Delsarte–Yudin and Cohn–Woo three-point bounds for 23 particles on the sphere S¹² with the Riesz repulsion 1/r^(3/2)

N = 23 classical particles lie on the unit sphere in ℝ¹³, and r is the chord between two. The energy E sums 1/r^(3/2) over all 253 pairs, and E₀ is its minimum.

Bounds are rounded outwards (lower ones down, upper ones up). The percentages that pairs and triples leave or close come from the printed bounds.

With t = x·y = 1 − r²/2, a pair has f(t) = 1/(2 − 2t)^(3/4). The zonal polynomials of S¹² are P₁ = t, P₂ = (13t² − 1)/12, P₃ = (5t³ − t)/4, P₄ = (85t⁴ − 30t² + 1)/56, … By the addition theorem, each structure factor S_k = 1 + (2/23) Σ_pairs P_k(t) is a sum of squares. For h = Σ c_k P_k,
E = 264.5 c₀ − 11.5 h(1) + Σ_pairs (f − h) + 11.5 Σ_(k≥1) c_k S_k,
so E₀ ≥ 264.5 c₀ − 11.5 h(1) if h ≤ f and c₁, c₂, … ≥ 0.

Where should h touch f? The uniform moments are ⟨t^j⟩ = 0, 1/13, 0, … If S₁ to S_m vanished, a particle's 22 partners would have Σ t^j = 23⟨t^j⟩ − 1 = −1, 10/13, −1, … up to j = m. Rule m, the Gauss or Radau quadrature for these sums, puts w partners at each root t of a polynomial. As f's derivatives are nonnegative, its Hermite interpolant there is an h ≤ f. Each has c_k ≥ 0, and proves E₀ ≥ 11.5 Σ w f. The last column is the rule's own 1 + Σ w P_(m+1)(t), which no real configuration can make negative. All entries are calculated from the unrounded t and w.
m | polynomial | t (w) | f(t) | lower bound | S_(m+1)
1 | 22t + 1 | −1/22 (22) | 0.5751 | 145.50 | −0.78
2 | (t + 1)(91t + 1) | −1 (0.77), −0.011 (21.23) | 0.3536, 0.5897 | 147.124 | 0.29
At m = 3, 39t² + 52t + 1 has a root outside (−1, 1). Rule 2 has S₄ = 2.1, S₅ = 0.21, S₆ = 1.6, S₇ = 0.24, S₈ = 1.8, and nothing negative up to k = 14, so by duality those degrees add nothing.

For an explicit h of degree 2, round the nodes to −1, 0, 0 (doubled where h is tangent). Calculated unrounded and shown to 6 decimals, f's divided differences are
order 0: 0.353553, 0.594604, 0.594604
order 1: 0.24105, 0.445953
order 2: 0.204903
h = 0.353553 + 0.24105(t + 1) + 0.204903(t + 1)t
= 0.594604 + 0.445953t + 0.204903t²
= 0.610365 + 0.445953 P₁ + 0.189141 P₂.
Here f − h = (t + 1)t² f⁽³⁾(ξ)/6 ≥ 0, h(1) = 1.245459 and E₀ ≥ 147.11.

Could real particles follow rule 2? Call its shells A, B. The polynomials ℓ_a = Σ ℓ_ak P_k that are 1 on shell a and 0 on the others are −0.0111 − 1.0111 P₁, 1.0111 + 1.0111 P₁. Sums of their products would be uniform averages, so a pair in shell c, at t, would carry 23 Σ ℓ_ak ℓ_bk P_k(t)/n_k − ℓ_a(1)δ_bc − ℓ_b(1)δ_ac triangles with the other sides a and b, where n_k = 1, 13 counts harmonics. The table uses the unrounded t and ℓ.
ab on c | Gram determinant | count
AA on A | −4 | 0.239
AB on A | −1.022 | −0.472
BB on A | −0.0005 | 21.705
AA on B | −1.022 | −0.017
AB on B | −0.0005 | 0.784
BB on B | 1 | 19.45
The count is negative for AB on A and AA on B. The count is positive, although a negative determinant forbids the triangle, for AA on A, BB on A and AB on B.

For three distinct particles x, y, z let u = x·y, v = x·z, p = y·z − uv and q = (1 − u²)(1 − v²). The zonal polynomials of the azimuths about x become Q₀ = 1, Q₁ = p, Q₂ = (12p² − q)/11, Q₃ = (14p³ − 3pq)/11, Q₄ = (224p⁴ − 84p²q + 3q²)/143, Q₅ = (288p⁵ − 160p³q + 15pq²)/143, … Averaged over triples, M_k[i, j] = 21⟨u^i v^j Q_k⟩ + ⟨u^(i+j) (1 − u²)^k⟩ is positive semidefinite, by the same addition theorem, and the Gram determinant requires q ≥ p². A semidefinite program adds this up to total degree D, and interval arithmetic verifies its bound.
D | moments | nearest shells t (w) with w > 0.06, uncertified | lower bound | seconds
4 | 10 | −1 (0.8), −0.05 (3.8), −0.002 (17.5) | 147.157 | 0.1
6 | 22 | −0.96 (0.8), −0.05 (4.3), 0 (16.8) | 147.202 | 0.3
8 | 40 | −1 (0.3), −0.97 (0.4), −0.37 (0.4), −0.005 (20.8) | 147.2550 | 0.6
10 | 66 | −1 (0.7), −0.24 (1.1), 0 (20.1) | 147.2585 | 1.6
12 | 101 | −1 (0.7), −0.24 (1.1), 0 (20.1) | no gain | 2.4
14 | 146 | −1 (0.7), −0.24 (1.1), 0 (20.1) | no gain | 3.3

The best of 1000 numerical descents has, numerically, 2 kinds of site (14 + 9). Its pairs lie at t = −1 (×7), −1/2 (×9), 0 (×237), where f = 0.3536, 0.4387, 0.5946. Its verified energy gives 147.2585 ≤ E₀ ≤ 147.3442. Random positions average 159.90, so the correlation energy (the amount that the upper bound saves) is 12.56. Pairs alone leave 1.8% of the correlation energy. Triples close 15.0% of that at D = 4, 35.4% at D = 6, 59.5% at D = 8, 61.1% at D = 10, 61.1% at D = 12 and 61.1% at D = 14, leaving 0.68%.

At D = 8 the gain over pairs (uncertified) falls to 15% without M₁ and 12% without M₂. It stays above 95% without any one of q ≥ p², M₀, M₃ and M₄. At D = 10, S₁ to S₄ are 0, 0.023, 0.33, 2.1 in the relaxed optimum (where 0 means under 10⁻⁴) and 0, 0.038, 0.37, 2.0 in the trial. On the trial, the certificate's slack comes from M₂ (89%), penalized triangles (6%) and smaller terms (5%). No pair's slack can exceed the gap, so interval bounds on it show that a ground state has every r ≥ 0.6.